Slowest relaxation of a stirred mixture of 4 species

N particles react by
2A ⇌ A + B, k = 3 forward, 1 back
2A ⇌ 2B, k = 18 forward, 2 back
A + C ⇌ B + D, k = 3 forward, 1 back
B + C ⇌ B + D, k = 1 forward, 1 back
2C ⇌ C + D, k = 1 forward, 1 back
C + D ⇌ 2D, k = 1 forward, 1 back
at rates k·nn′/N, or k·n(n − 1)/N for like reactants. Bound the master equation's least nonzero decay rate Δ, over all compositions, as N → ∞.

All bounds are rounded outwards (lower ones down, upper ones up). The percentage width comes from the printed bounds.

Write dp/dt = −Hp/N. Detailed balance holds at A:B:C:D = 1:3:1:1, so H is similar to a sum of positive terms hᵢⱼ, one for each pair of particles. It conserves n(C) + n(D). Two particles: H = [[42,−1,−4], [−6,1,0], [−36,0,4]] on AA,AB,BB; H = [[3,0,−1], [0,1,−1], [−3,−1,2]] on AC,BC,BD; H = [[2,−1,0], [−2,2,−2], [0,−1,2]] on CC,CD,DD; and H = 0 on any other pair. So a pair term has norm at most 45.597.

Upper bounds. The fractions obey a′ = −39a² + ab − 3ac + 4b² + bd, b′ = 39a² − ab + 3ac − 4b² − bd, c′ = −3ac − bc + 2bd − c² + d², d′ = 3ac + bc − 2bd + c² − d². Near an equilibrium, linear observables are eigenfunctions up to an error of order 1/√N, so each nonzero eigenvalue x of the linearized dynamics is at least Δ. Among the species present, its matrix is minus the Jacobian. For absent species it is instead minus the rate matrix of one such particle in that background, which counts as lost when a reaction leaves two of them. A search for equilibria with low x gave these examples. By composition A:B:C:D,
1:3:0:0 has [[75,−25,0,0], [−75,25,0,0], [0,0,6,−6], [0,0,−6,6]]/4, x²(x − 3)(x − 25) = 0, so Δ ≤ 3.
0:0:1:1 has [[3,−1,0,0], [−3,1,0,0], [0,0,2,−2], [0,0,−2,2]]/2, x²(x − 2)² = 0, so Δ ≤ 2.
1:3:6:6 has [[93,−31,3,−3], [−93,31,−3,3], [18,−6,18,−18], [−18,6,−18,18]]/16, x²(8x² − 80x + 135) = 0, so Δ ≤ (20 − √130)/4 ≤ 2.150.
1:3:1:1 has [[78,−26,3,−3], [−78,26,−3,3], [3,−1,8,−8], [−3,1,−8,8]]/6, x²(9x² − 180x + 410) = 0, so Δ ≤ (30 − 7√10)/3 ≤ 2.622.
1:3:2:2 has [[81,−27,3,−3], [−81,27,−3,3], [6,−2,10,−10], [−6,2,−10,10]]/8, x²(x² − 16x + 33) = 0, so Δ ≤ 8 − √31 ≤ 2.433.

Lower bounds. H² sums products of pair terms that coincide (≥ 0), share one particle (T) or are disjoint (R ≥ 0). If T + tR ≥ κH for n particles and some fixed t, averaging over the n-subsets of N particles gives T + tR(n − 3)/(N − 3) ≥ κH(N − 2)/(n − 2). For large N the left side is at most H², so Δ ≥ κ/(n − 2). For n = 3, κ is the least generalized eigenvalue away from the zero mode. On the classes of connected states on which H acts:
AAA,AAB,ABB,BBB: H = [[126,−2,−4,0], [−18,44,−2,−12], [−108,−6,6,0], [0,−36,0,12]], T = [[10602,−230,−340,24], [−2070,488,34,−120], [−9180,102,306,0], [648,−360,0,96]], 3κ³ − 290κ² + 3195κ − 5440 = 0, κ = 2.091
AAC,AAD,ABC,ABD,BBC,BBD: H = [[48,0,−1,−1,−4,0], [0,42,0,−1,0,−4], [−6,0,5,−1,0,−2], [−6,−6,−1,3,0,0], [−36,0,0,0,6,−2], [0,−36,−3,0,−2,8]], T = [[522,6,−10,−45,−32,10], [6,0,13,−2,8,−16], [−60,78,17,1,2,−16], [−270,−12,1,7,24,2], [−288,72,3,36,20,−22], [90,−144,−24,3,−22,42]], 303κ⁵ − 4597κ⁴ − 8372κ³ + 171040κ² − 20195κ − 935119 = 0, κ = −5.506
ACC,ACD,ADD,BCC,BCD,BDD: H = [[8,−1,0,0,−1,0], [−2,5,−2,0,0,−2], [0,−1,2,0,0,0], [0,0,0,4,−2,0], [−6,0,0,−4,5,−4], [0,−3,0,0,−2,6]], T = [[42,−9,0,2,−8,6], [−18,15,−6,0,5,−12], [0,−3,0,0,0,2], [6,0,0,14,−11,6], [−48,15,0,−22,29,−30], [18,−18,6,6,−15,28]], 22κ⁵ − 311κ⁴ + 1349κ³ − 1568κ² − 1659κ + 2457 = 0, κ = −1.111
CCC,CCD,CDD,DDD: H = [[6,−2,0,0], [−6,6,−4,0], [0,−4,6,−6], [0,0,−2,6]], T = [[30,−16,6,0], [−48,42,−32,18], [18,−32,42,−48], [0,6,−16,30]], (κ − 2)(κ − 5)(κ − 8) = 0, κ = 2
That proves nothing.
For n = 4, t = 1, κ is the least generalized eigenvalue away from the zero mode. On the classes of connected states on which H acts:
AAAA,AAAB,AABB,ABBB,BBBB: H = [[252,−3,−4,0,0], [−36,129,−4,−12,0], [−216,−18,50,−3,−24], [0,−108,−6,15,0], [0,0,−36,0,24]], T + R = [[52992,−942,−1012,48,96], [−11304,12354,−352,−1164,96], [−54648,−1584,2216,78,−672], [5184,−10476,156,1038,0], [7776,648,−1008,0,480]], κ = 5.766
the 8 states connected to AAAC: κ = −0.5640
the 9 states connected to AACC: κ = −4.089
the 8 states connected to ACCC: κ = 0.5186
CCCC,CCCD,CCDD,CDDD,DDDD: H = [[12,−3,0,0,0], [−12,12,−6,0,0], [0,−9,12,−9,0], [0,0,−6,12,−12], [0,0,0,−3,12]], T + R = [[144,−60,16,0,0], [−240,192,−120,48,0], [96,−180,208,−180,96], [0,48,−120,192,−240], [0,0,16,−60,144]], (κ − 4)(3κ − 28)(3κ − 44)(κ − 20) = 0, κ = 4
That proves nothing.

Lower bounds on Δ as n grows. Knabe's version uses only the n-particle gap ε and the pair term's norm, and the other columns are κ/(n − 2):
n | largest matrix | gap ε of H ≥ | Knabe (ε − 45.597)/(n − 2) | t = 0 | t = 1 | t = 100 | seconds
3 | 6 | 1.465 | none | fails (≈ −5.5) | fails (≈ −5.5) | fails (≈ −5.5) | 0.02
4 | 9 | 3.041 | none | fails (≈ −2.5) | fails (≈ −2.0) | fails (≈ −0.61) | 0.03
5 | 12 | 4.636 | none | fails (≈ −1.2) | fails (≈ −0.77) | 0.349 | 0.04
7 | 20 | 7.913 | none | fails (≈ −0.062) | 0.315 | 1.06 | 0.07
10 | 36 | 12.99 | none | 0.565 | 0.956 | 1.38 | 0.1
15 | 72 | 21.73 | none | 0.978 | 1.35 | 1.51 | 0.3
25 | 182 | 39.74 | none | 1.30 | 1.60 | 1.63 | 2

So 1.63 ≤ Δ ≤ 2, a width of 19% of the upper bound. A worst state (uncertified) at n = 25, t = 100 has mean composition 2:2:48:48%, against 0:0:50:50% for the best equilibrium above.